The saturation field of the Hubbard model on a two-dimensional net with four-rings, hexagons and three sites per cell

Spin-½ electrons move on an infinite two-dimensional lattice with sites A, B and C in each cell. Each cell's bonds, with the far end's cell offset in brackets, are of two types:
  α: A–C, B–C, A–C(0,1), C–B(0,1)
  β: A–B(1,1)
Coordination numbers are 3 for A and B, and 4 for C.

  H = −Σ_bonds t T_ij + Σ_sites (U/2) q_i²,

with T_ij = Σ_σ (c†_iσ c_jσ + h.c.) and q_i = n_i − 1. Here t = 1 and U = 12. There is n = 1 electron per site. A field adds −ω times the total Sᶻ. What is the least ω = ω_c at which the state with all spins up is a ground state?

Bounds are rounded outwards (lower ones down, upper ones up), and Lanczos's values of Δ up. Percentages come from the printed bounds.

A lower bound on ω_c. The polarized state cannot hop, and is an eigenstate of H with energy 0 per site. If one flipped spin changes H by Δ, a dilute gas of them wins for ω < −Δ. Apply −2 S⁻_A − 2 S⁻_B + 3 S⁻_C, summed over the cells R with phase exp(ik·R) at k = (π, 0). Lanczos's recursion from this state has the diagonal elements 0, 12, 77724/6481, ≈11.949, ≈11.431 and squared couplings 232/17, 6481/493, ≈10.470, ≈13.115. Numbers marked ≈ are rounded from exact fractions, which the later steps use. Two vectors give Δ = 6 − √(36 + 232/17) ≤ −1.0460, and further ones −1.1256, −1.1311 and −1.1316.
A larger basis has every configuration, up to translation, that H reaches in a few steps from a flip within one site. With 153 of them, the lowest Δ is about −1.004 at k = (0, 0), −0.872 at (0, π/2), −0.656 at (0, π), −0.877 at (2π/3, 2π/3), −1.132 at (π, 0), −0.994 at (π, π/2) and −0.668 at (π, π). At k = (π, 0) the proved bounds are:
steps | configurations | ω_c is at least
1 | 13 | 1.0467
2 | 33 | 1.1261
3 | 63 | 1.1315
4 | 103 | 1.1319
6 | 213 | 1.1320
Going on to 783 configurations adds nothing at this precision.
The flip can also fall apart. A hole at k = (π, 0) changes H by at most 2.6278, and a distant down electron at k = (0, 0) by at most 2.6278, which together prove nothing.

An upper bound. Spread the terms of one cell of H − ωSᶻ over equivalent places in a cluster operator h, or in several (I, II, …). The whole is then a positive sum of symmetric copies of these, so if all spins up is lowest in each, it is an exact ground state. The table has the least ω for which this was proved, with each type of term's total shared equally and with the shares optimized. In equal sharing, each of several clusters counts once for every symmetric copy that it has per cell. The equivalent sites are A ~ B. Sites are named by position, so B10 is site B of cell (1,0).
row | sites | bonds | equal weights | optimized | excess over 1.132 | seconds
(a) | A00 B11; A00 C00 | 1β; 1α | 3.166 | 3.019 | 167% | <0.1
(b) | A00 C00 B11 | 1α 1β | 4.083 | 2.405 | 112% | <0.1
(c) | A00 C00 C01 B11 | 2α 1β | 3.212 | 1.736 | 53% | <0.1
(d) | A00 C00 B01 C01 B11 | 4α 1β | 2.086 | 1.539 | 36% | 0.2
(e) | A00 A01 C01 B11 C11 B12 | 4α 2β | 1.941 | 1.941 | 71% | 0.3
(f) | A00 A10 C10 B11 C11 B21 | 4α 2β | 2.674 | 1.491 | 32% | 0.5
(g) | A00 C00 A01 B01 C01 B02 B11 | 6α 1β | 2.449 | 1.328 | 17% | 2

Row (a), with sites numbered from 1 as listed, has bonds β 12 in I and α 12 in II. At ω = 3.02, take
  h on I = −T_12 + 2.97(q_1² + q_2²)/2 − 2.013(Sᶻ_1 + Sᶻ_2)/2.
  h on II = −4 T_12 + 9.03 q_1² + 6 q_2² − 4.027 Sᶻ_1 − 3.02 Sᶻ_2.
All spins up has −1.0065 and −3.5235. With Sᶻ lower by ½, 1, 3/2, … the lowest levels exceed that by about 0.99, 0.0005, 1.99, 2.01 on I; 4.90, 0.002, 8.61, 7.05 on II. So ω_c ≤ 3.02. The table's 3.019 has a separate certificate, not shown, with less rounded coefficients.

Row (b) has bonds α 12, β 13. At ω = 2.41, take
  h = −4 T_12 − T_13 + 12.104 q_1² − 0.104 q_3² + 6 q_2² − 4.441 Sᶻ_1 − 0.379 Sᶻ_3 − 2.41 Sᶻ_2.
All spins up has −3.615. The levels exceed that by about 0.003, 0.005, 0.11, 0.38, 6.80, 7.23. So ω_c ≤ 2.41. The table's 2.405 has a separate certificate.

Row (d) has bonds α 12 14 23 34, β 15. At ω = 1.55, take
  h = −3.148(T_12 + T_14)/2 − 0.852(T_23 + T_34)/2 − T_15 + 11.183 q_1² + 0.937 q_3² − 0.12 q_5² + 6(q_2² + q_4²)/2 − 2.185 Sᶻ_1 − 0.481 Sᶻ_3 − 0.434 Sᶻ_5 − 1.55(Sᶻ_2 + Sᶻ_4)/2.
All spins up has −2.325. The levels exceed that by about 0.003, 0.007, 0.07, 0.29, 0.53, 0.78, 1.23, 1.49, 4.20, 4.65. So ω_c ≤ 1.55. The table's 1.539 has a separate certificate.

Row (f) has bonds α 23 25 34 45, β 14 26. At ω = 1.5, take
  h = −4(T_23 + T_25 + T_34 + T_45)/4 − (T_14 + T_26)/2 − 0.001(q_1² + q_6²)/2 + 12.001(q_2² + q_4²)/2 + 6(q_3² + q_5²)/2 − 0.373(Sᶻ_1 + Sᶻ_6)/2 − 2.627(Sᶻ_2 + Sᶻ_4)/2 − 1.5(Sᶻ_3 + Sᶻ_5)/2.
All spins up has −2.25. The levels exceed that by about 0.05, 0.005, 0.06, 0.11, 0.21, 0.28, 0.68, 0.74, 2.30, 2.44, 4.34, 4.50. So ω_c ≤ 1.5. The table's 1.491 has a separate certificate.

Row (g) is best, and equal weights reach only 1.941. Result: 1.132 ≤ ω_c ≤ 1.328. So no larger complex can lie more than 0.196 per flip below the best of the trial states. The upper bound comes from row (g), by a separate certificate that is not shown.